Two bosons in a row of four wells, in one dimension

Two bosons (ħ = m = 1) move in the continuum on the whole line, in the potential v(x) = −3/cosh²((x + 3.75)/0.75) − 3/cosh²((x + 1.25)/0.75) − 3.5/cosh²((x − 1.25)/0.75) − 3.5/cosh²((x − 3.75)/0.75). They have the Rydberg-dressed repulsion w(r) = 1/[1 + r⁶]. E is the lowest level, and E′ the second level.

Bounds, including those on v and orbital energies, are rounded outwards (lower ones down, upper ones up). Gaps come from the printed numbers.

Cutting the line at ±8 with Neumann conditions can only lower E, and v ≥ −0.001 outside. With one or two particles out there, their repulsion dropped and the rest bounded as below, the energy is at least −2.277 − 0.001 = −2.278 or −2 × 0.001 = −0.002. So a lower bound for |x| < 8 holds on the whole line, up to −2.278.

Inside the cuts, orbitals 1 to 5 have energies of at least −2.277, −2.112, −1.893, −1.708, −0.539. Dropping w gives E ≥ −2 × 2.277 = −4.554.

A preliminary trial state gives E ≤ −4.38. Bazley's inequality w ≥ P[P(w + c)⁻¹P]⁻¹P − c holds for any projection P and shift c > 0. If P keeps the orbital products with energy under the cutoff −4.38 + c, all others stay at or above −4.38, and a finite matrix gives the bound. For the orbitals (1,1) alone, ⟨w⟩ ≈ 0.443 would become 1/2.007 − 0.3 ≈ 0.198 at c = 0.3. The cutoff −4.08 keeps (1,1), (1,2), (1,3) and (2,2), where 1/(w + 0.3) ≈ [[2.007, −0.317, 0.267, −0.888], [−0.317, 1.356, 0.376, 0.474], [0.267, 0.376, 3.095, 0.002], [−0.888, 0.474, 0.002, 2.079]]. From unrounded entries and orbital energies, H becomes [[−4.223, 0.077, −0.064, 0.252], [0.077, −3.847, −0.109, −0.159], [−0.064, −0.109, −4.127, −0.003], [0.252, −0.159, −0.003, −3.898]], which gives −4.402. The best trial state's main configurations in the first eight orbitals have these uncertified weights.
orbitals | energy | in that matrix's lowest state | in the best trial state
(1,1) | −2 × 2.277 = −4.554 | 0.6935 | 0.6614
(2,2) | −2 × 2.112 = −4.224 | 0.2410 | 0.2595
(1,2) | −2.277 − 2.112 = −4.389 | 0.0565 | 0.0581
(1,3) | −2.277 − 1.893 = −4.170 | 0.0090 | 0.0129
(2,3) | −2.112 − 1.893 = −4.005 | left out | 0.0027
(1,4) | −2.277 − 1.708 = −3.985 | left out | 0.0023
(1,5) | −2.277 − 0.539 = −2.816 | left out | 0.0015
all others | – | under 0.0005 | 0.0016

Rayleigh–Ritz with walls at ±8 gives upper bounds, and gaps are relative to w's effect, 0.169.
c | cutoff | Neumann states | lower | upper | gap | time
0.3 | −4.08 | 4 | −4.402 | −4.376 | 15% | 30 ms
2 | −2.38 | 14 | −4.3865 | −4.3829 | 2.1% | 30 ms
5 | 0.62 | 71 | −4.38510 | −4.38478 | 0.19% | 40 ms
10 | 5.62 | 181 | −4.38499 | −4.38487 | 0.071% | 60 ms
30 | 25.62 | 604 | −4.3849436 | −4.3849397 | 0.0023% | 0.41 s
So −4.3849436 ≤ E ≤ −4.3849397. The trial state has ⟨w⟩ ≈ 0.0596 and largest natural occupations 1.423, 0.575, 0.002, under 0.001, with under 0.01, 0.08, 0.94 and 0.98 particles nearest to x = −3.75, −1.25, 1.25 and 3.75.

The same method encloses the other states.
state | bound without w (inside the cuts) | main orbitals and weight | lower | upper | minus E
second level | −4.389 | (1,3), 87% | −4.1666468 | −4.1666440 | [0.2182929, 0.2182996]
third level | −4.224 | (2,3), 83% | −4.0067143 | −4.0067109 | [0.3782254, 0.3782327]

Other repulsions give:
w | E | E′ − E
0.1/[1 + r⁶] | [−4.51405, −4.51403] | [0.19267, 0.19270]
0.25/[1 + r⁶] | [−4.47092, −4.47091] | [0.23137, 0.23139]
0.5/[1 + r⁶] | [−4.42772, −4.42770] | [0.24226, 0.24230]
1.5/[1 + r⁶] | [−4.36091, −4.36090] | [0.20167, 0.20169]